A particle in a convex octagon

The vertices are A(3, 0), B(5, 0), C(8, 3), D(7, 4), E(3, 5), F(1, 5), G(0, 3) and H(0, 1). Bound the lowest eigenvalue λ of the continuum −∇² with hard walls.

Bounds are rounded outwards (lower ones down, upper ones up), and mean energies are rounded up. Gaps and errors come from the printed bounds.

Each side has a linear function d that vanishes on it, and a point's distance from it is d/|∇d|.

side | function | length | value at (3, 5/2) | length/distance
AB | d₁ = y | 2 | 5/2 | 4/5
BC | d₂ = y + 5 − x | 3√2 | 9/2 | 4/3
CD | d₃ = 11 − x − y | √2 | 11/2 | 4/11
DE | d₄ = 23 − x − 4y | √17 | 10 | 17/10
EF | d₅ = 5 − y | 2 | 5/2 | 4/5
FG | d₆ = 2x + 3 − y | √5 | 13/2 | 10/13
GH | d₇ = x | 2 | 3 | 2/3
HA | d₈ = x + 3y − 3 | √10 | 15/2 | 4/3

The area is S = 29.5, the perimeter P = 21.178, and the last column adds up to Q = 7.7662. As d₁ + d₄ + d₈ = 20, the inradius is R ≤ 20/(1 + √17 + √10) ≤ 2.414. With j = 2.4048255… the first zero of J₀, the classical inequalities for convex regions give:

name | inequality | bound
Hersch | λ ≥ (π/2R)² | 0.4234
Makai | λ ≥ (πP/4S)² | 0.3179
Faber–Krahn | λ ≥ πj²/S | 0.6158
Pólya–Szegő | λ ≤ j²Q/2S | 0.7613
Pólya | λ ≤ (πP/2S)² | 1.272

Next, |∇ψ|² = (1/5)(∂xψ + 2∂yψ)² + (1/5)(2∂xψ − ∂yψ)². The longest chords in these directions are (20/9)×(1, 2) (between A and (47/9, 40/9)) and 3×(2, −1) (between F and (7, 2)). On a chord t×v, the squared derivative along v costs at least π²/t², so λ ≥ π²(81/2000 + 1/45) ≥ 0.6190.

Barta's bound is the infimum of −∇²φ/φ for a positive φ. With φ = d₁^0.2 d₂^0.7 d₃^0.6 d₄^0.4 d₅^0.6 d₆^0.4 d₇^0.6 d₈^0.8 that ratio is

0.16/d₁² + 0.42/d₂² + 0.48/d₃² + 4.08/d₄² + 0.24/d₅² + 1.2/d₆² + 0.24/d₇² + 1.6/d₈² − 0.28/(d₁d₂) + 0.24/(d₁d₃) + 0.64/(d₁d₄) + 0.24/(d₁d₅) + 0.16/(d₁d₆) − 0.96/(d₁d₈) + 1.68/(d₂d₄) + 0.84/(d₂d₅) + 1.68/(d₂d₆) + 0.84/(d₂d₇) − 2.24/(d₂d₈) − 2.4/(d₃d₄) − 0.72/(d₃d₅) + 0.48/(d₃d₆) + 0.72/(d₃d₇) + 3.84/(d₃d₈) − 1.92/(d₄d₅) − 0.64/(d₄d₆) + 0.48/(d₄d₇) + 8.32/(d₄d₈) − 0.48/(d₅d₆) + 2.88/(d₅d₈) − 0.96/(d₆d₇) + 0.64/(d₆d₈) − 0.96/(d₇d₈).

Exact Bernstein coefficients on 12 triangles show it to be at least 0.541. At (3.2, 2.7), where d = (2.7, 4.5, 5.1, 9, 2.3, 6.7, 3.2, 8.3), it is 0.5426. This bound is below Faber–Krahn's.

Crouzeix–Raviart elements prove λ₂ ≥ 1.40, so Temple's bound is mean − variance/(1.40 − mean). The trial states are d₁d₂d₃d₄d₅d₆d₇d₈ times a polynomial. The mean energy and variance below belong to the polynomial that is best for Temple, and Rayleigh's upper bound has its own.

degree | terms | mean | variance | Temple | Rayleigh | gap/Rayleigh | time
0 | 1 | 0.8258 | 0.579 | no bound | 0.8258 | – | 9 ms
1 | 3 | 0.7997 | 0.560 | no bound | 0.7974 | – | 10 ms
2 | 6 | 0.7588 | 0.505 | no bound | 0.7288 | – | 10 ms
4 | 15 | 0.7611 | 0.4105 | 0.1185 | 0.7062 | 83% | 20 ms
6 | 28 | 0.7793 | 0.31725 | 0.2681 | 0.6996 | 62% | 40 ms
8 | 45 | 0.8019 | 0.262 | 0.3638 | 0.6974 | 48% | 60 ms

Lehmann–Goerisch with 1131 quintic finite-element functions gives 0.6951030 ≤ λ ≤ 0.6951039. Measured from the latter, Temple's error at degree 8 is about 140 times Rayleigh's. At E, with 166.0°, ψ grows as r^1.08, but these polynomials as r².